Completing the square for a cosh-type well in four-dimensional hyperbolic space

(a) A particle in four-dimensional hyperbolic space of curvature −1 has H = −∇² + V with V = (1/4) cosh⁴r − 16 sech⁴r (ħ²/2m = 1), where r is the distance from a fixed point. E₀ is its lowest energy. Bound E₀ from below by factorizing H, and from above by a trial state.
(b) As in (a), with V = 9 cosh⁴r − 16 sech⁴r.

Bounds are rounded outwards (lower ones down, upper ones up). Gaps, and the percentages by which bounds miss, come from the rounded numbers as printed.

(a) The ground state has no node, so work among radial states. Here ∇²ψ = ψ″ + 3ψ′ coth r, with weight sinh³r. Put y = sech²r ∈ (0, 1], so that y′ = −2y tanh r, tanh²r = 1 − y and V = 1/(4y²) − 16y².

For real W(r), integrating ‖ψ′ + Wψ‖² by parts gives H = A†A + U, with A = d/dr + W and U = V + div W − W², where div W = W′ + 3W coth r. As A†A ≥ 0, E₀ ≥ inf U, and a number lies under U if the difference can be written with no negative term.

With W = a tanh r, U = 1/(4y²) + 3a − a² + (a² + a)y − 16y², and inf U is largest near a = 4.46. For W = (9/2) tanh r,
  div W = 27/2 + 9y/2 and W² = 81/4 − 81y/4
  U = 1/(4y²) − 27/4 + 99y/4 − 16y²
  y²(U − 15/8) = 1/4 − 69y²/8 + 99y³/4 − 16y⁴ = (y − 1/3)²[(1 − y)(23/12 + 16y) + 17/72] + (7/18)(y − 1/6)² ≥ 0
so E₀ ≥ 15/8 > 1.87.

With W = (a + by²) tanh r, U = 1/(4y²) + 3a − a² + (a² + a)y − (2ab + b + 16)y² + (2ab + 5b)y³ − b²y⁴ + b²y⁵, and inf U is largest near a = 3.98 and b = 0.616. For W = (79/20 + 7y²/10) tanh r,
  div W = 237/20 + 79y/20 − 7y²/10 + 7y³/2 and W² = 6241/400 − 6241y/400 + 553y²/100 − 553y³/100 + 49y⁴/100 − 49y⁵/100
  U = 1/(4y²) − 1501/400 + 7821y/400 − 2223y²/100 + 903y³/100 − 49y⁴/100 + 49y⁵/100
  y²(U − 165/64) = 1/4 − 10129y²/1600 + 7821y³/400 − 2223y⁴/100 + 903y⁵/100 − 49y⁶/100 + 49y⁷/100 = (y − 1/2)²[(y − 3/4)²(277/320 + 623y/64 + 147y²/200 + 49y³/100) + (525/1024 − 891y/5120)] + (9/2560)(y − 1/6)² ≥ 0
so E₀ ≥ 165/64 > 2.57.

Upper bound. The mean energy of any trial state is at least E₀. The state ψ = (sech r)^a has ⟨yⁿ⁺¹⟩/⟨yⁿ⟩ = (2a + 2n − 3)/(2a + 2n + 1), and kinetic energy 4a²/(2a + 1). So ⟨H⟩ = 4a²/(2a + 1) + (2a − 1)(2a − 3)/(4(2a − 7)(2a − 5)) − 16(2a − 1)(2a − 3)/((2a + 1)(2a + 3)), which has a minimum near a = 4.86, and a = 5 gives E₀ ≤ 100/11 + 21/20 − 1008/143 = 8843/2860 < 3.10.

So 2.57 ≤ E₀ ≤ 3.10, a gap of 2.8% of the zero-point energy (18.7). Numerically (uncertified) E₀ ≈ 2.933. On the same scale the lower bounds 1.87 and 2.57 miss it by 5.7% and 1.9%, and the upper by 0.89%. In the numerical state, and for the last W, ⟨A†A⟩ makes up 37% of E₀ − 165/64 and ⟨U − 165/64⟩ the other 63%.

(b) Put y = sech²r ∈ (0, 1], so that y′ = −2y tanh r, tanh²r = 1 − y and V = 9/y² − 16y².

With W = a tanh r, U = 9/y² + 3a − a² + (a² + a)y − 16y², and inf U is largest near a = 7.64. For W = 8 tanh r,
  div W = 24 + 8y and W² = 64 − 64y
  U = 9/y² − 40 + 72y − 16y²
  y²(U − 83/4) = 9 − 243y²/4 + 72y³ − 16y⁴ = y(y − 3/4)²(48 − 16y) + (81/4)(y − 2/3)² ≥ 0
so E₀ ≥ 83/4 = 20.75.

With W = (a/y + b) tanh r, U = (9 − a²)/y² + (a² − 2ab + 5a)/y + 2ab − b² − a + 3b + (b² + b)y − 16y², and inf U is largest near a = 2.38 and b = 4.99. For W = (19/(8y) + 5) tanh r,
  div W = 95/(8y) + 101/8 + 5y and W² = 361/(64y²) + 1159/(64y) + 5/4 − 25y
  U = 215/(64y²) − 399/(64y) + 91/8 + 30y − 16y²
  y²(U − 5751/256) = 215/64 − 399y/64 − 2839y²/256 + 30y³ − 16y⁴ = (y − 2/3)²[(1 − y)(22/3 + 16y) + 505/2304] + (7/288)(y − 1/3)² ≥ 0
so E₀ ≥ 5751/256 > 22.464.

Upper bound. The state ψ = (sech r)^a has ⟨yⁿ⁺¹⟩/⟨yⁿ⟩ = (2a + 2n − 3)/(2a + 2n + 1), and kinetic energy 4a²/(2a + 1). So ⟨H⟩ = 4a²/(2a + 1) + 9(2a − 1)(2a − 3)/((2a − 7)(2a − 5)) − 16(2a − 1)(2a − 3)/((2a + 1)(2a + 3)), which has a minimum near a = 8.81, and a = 9 gives E₀ ≤ 324/19 + 2295/143 − 1360/133 < 22.877.

A more flexible state does better. Take ψ = (1 − 2y/3)φ with φ = (sech r)^(21/2), so that ψ′/φ = (25y/3 − 21/2) tanh r. Averaging over the normalized φ², ⟨yⁿ⁺¹⟩/⟨yⁿ⟩ = (n + 9)/(n + 11), so ⟨1/y²⟩ = 45/28, ⟨1/y⟩ = 5/4, ⟨y⟩ = 9/11, ⟨y²⟩ = 15/22, ⟨y³⟩ = 15/26 and ⟨y⁴⟩ = 45/91. Then
  norm = ⟨1 − 4y/3 + 4y²/9⟩ = 1 − 12/11 + 10/33 = 7/33
  kinetic = ⟨441/4 − 1141y/4 + 2200y²/9 − 625y³/9⟩ = 441/4 − 10269/44 + 500/3 − 3125/78 = 1487/429
  potential = ⟨9/y² − 12/y + 4 − 16y² + 64y³/3 − 64y⁴/9⟩ = 405/28 − 15 + 4 − 120/11 + 160/13 − 320/91 = 5391/4004
and E₀ ≤ (1487/429 + 5391/4004)/(7/33) = 57809/2548 < 22.688.

So 22.464 ≤ E₀ ≤ 22.688, a gap of 0.76% of the zero-point energy (29.6). Numerically (uncertified) E₀ ≈ 22.6389. On the same scale the lower bounds 20.750 and 22.464 miss it by 6.4% and 0.59%, and the upper bounds 22.877 and 22.688 by 0.80% and 0.17%. In the numerical state, and for the last W, ⟨A†A⟩ makes up 2% of E₀ − 5751/256 and ⟨U − 5751/256⟩ the other 98%.